Band bottom of a tetragonal array of quantum dots with space group P4/nmm

A particle in the infinite continuum has H = −∇²/(4π²) + V. The cell is spanned by perpendicular vectors of lengths 1, 1 and 1.5. With centres in fractional coordinates, V = −1.5 in balls of radius 0.41 centred at (1/4, 1/4, 0.8) and (3/4, 3/4, 0.2); and V = 0 elsewhere. Bound its least energy E₀.

Bounds are rounded outwards (lower ones down, upper ones up), and each term in a sum's upper bound is rounded up. Percentage widths come from the printed numbers.

The balls fill f = 2×(4π/3)×0.41³/1.5 ≈ 0.3849 of the cell. So ⟨V⟩ ≈ −0.5774, its variance is σ² ≈ 0.5327, and −1.5 ≤ E₀ ≤ −0.577. Wave vectors are listed in the reciprocal basis, so exp(2πi G·r) is periodic for integers G = (h, j, l), and |G|² = h² + j² + (4/9)l². The ground state is periodic, and every wave but the constant has kinetic energy t = |G|² ≥ 4/9. Temple's bound fails, since 4/9 − 1.5 doesn't exceed ⟨V⟩. Capping all those t at 4/9 lowers H to 4/9 + V minus 4/9 times the projector on the constant. So E is a lower bound if 4/9 + V − E is positive, with harmonic mean at least 4/9. At E = −1.26 that mean is 1/(0.3849/(4/9 − 0.24) + 0.6151/(4/9 + 1.26)) ≈ 0.4457.

The Fourier coefficients are V(G) = V f F S, where F = 3(sin x − x cos x)/x³ at x = 2π|G| × radius, and S is the mean of exp(−2πi G·r) over the centres. Let w sum |V(G)|² over a set of equivalent G, so that by Parseval the w total σ². Among the first shells, it vanishes for (1, 0, 0). Off the constant, H ≥ t − 1.5, so by the Schur complement any E below −19/18 with Σ w/(t − 1.5 − E) ≤ ⟨V⟩ − E is a lower bound. Try E = −1.175, with F and w calculated from unrounded values:

G | count | t | x | F | S | w | w/(t − 0.325) ≤
(0, 0, 1) | 2 | 4/9 | 1.72 | 0.734 | 0.309 | 0.03435 | 0.2876
(1, 0, 1) | 8 | 13/9 | 3.10 | 0.317 | 0.951 | 0.2428 | 0.2169
(0, 0, 2) | 2 | 16/9 | 3.43 | 0.222 | −0.809 | 0.02151 | 0.0149
(1, 1, 0) | 4 | 2 | 3.64 | 0.168 | −1 | 0.03780 | 0.0226
(1, 1, 1) | 8 | 22/9 | 4.03 | 0.081 | −0.309 | 0.00169 | 0.0008
(1, 0, 2) | 8 | 25/9 | 4.29 | 0.032 | 0.588 | 0.000918 | 0.0004
(1, 1, 2) | 8 | 34/9 | 5.01 | −0.058 | 0.809 | 0.00580 | 0.0017

The remaining 0.188, or 35% of σ², has t ≥ 4 and adds at most 0.0512. The total, 0.5961, is under ⟨V⟩ − E ≥ 0.5976, so E₀ ≥ −1.175, which beats −1.26.

In real space, cut out a ball of radius 0.463 around each dot, with a free (Neumann) wall, which can only lower the energy. These don't overlap, and H ≥ 0 between them. At E = −1.117 the radial solution sin(qr)/r has q ≈ 3.888, no node, and u′/u ≈ −2.530 at r = 0.41. The outer solution, with decay rate 6.641 and no slope at the wall, has the lower value −2.535 there. Joined, they make a positive u with Hu ≥ Eu, so E₀ ≥ −1.117, which is better than −1.175.

Now keep all waves below t = Λ, and write [g] for a function's matrix in them. Schur's bound subtracts ([V²] − [V]²)/(Λ − 1.5 − E) from [V]. Capping the kinetic energy at Λ replaces [V] by [1/(Λ + V − E)]⁻¹ − Λ + E, since a positive g is at least [1/g]⁻¹. Either way, E is a lower bound if t plus that matrix has no eigenvalue below E.

waves | Λ | Ritz (upper) | Schur | capped | width/(⟨V⟩ − E₀) | time
1 | 4/9 | −0.57 | −1.59 | −1.26 | 238% | 7 ms
17 | 2 | −0.80 | −1.01 | −0.94 | 48% | 10 ms
45 | 4 | −0.854 | −0.898 | −0.891 | 13% | 14 ms
145 | 76/9 | −0.864 | −0.876 | −0.875 | 3.8% | 62 ms
375 | 16 | −0.8661 | −0.8705 | −0.8703 | 1.5% | 0.4 s
1009 | 265/9 | −0.8668 | −0.8686 | −0.8686 | 0.62% | 4.4 s

So −0.8686 ≤ E₀ ≤ −0.8668. The table's percentages take ⟨V⟩ − E₀ as 0.2894. From 145 waves on, the width falls about as Λ^−1.4. The Ritz state has kinetic energy 0.25, and 74% of its weight in the balls, which fill 38%.

Second-order perturbation theory has Σw/t ≈ 0.0773 + 0.1681 + 0.0121 + 0.0189 + 0.0007 + 0.0003 + 0.0015, plus at most 0.0470. Its energy, in [−0.904, −0.856], isn't placed on either side of E₀ by these bounds.

At other strengths:

V scaled by | ⟨V⟩ | capped, one wave | E₀ from 375 waves
−1 | 0.577 | 0.142 | [0.3503, 0.3537]
0.25 | −0.144 | −0.221 | [−0.1637, −0.1633]
1 | −0.577 | −1.260 | [−0.8703, −0.8661]
4 | −2.310 | −5.735 | [−4.943, −4.921]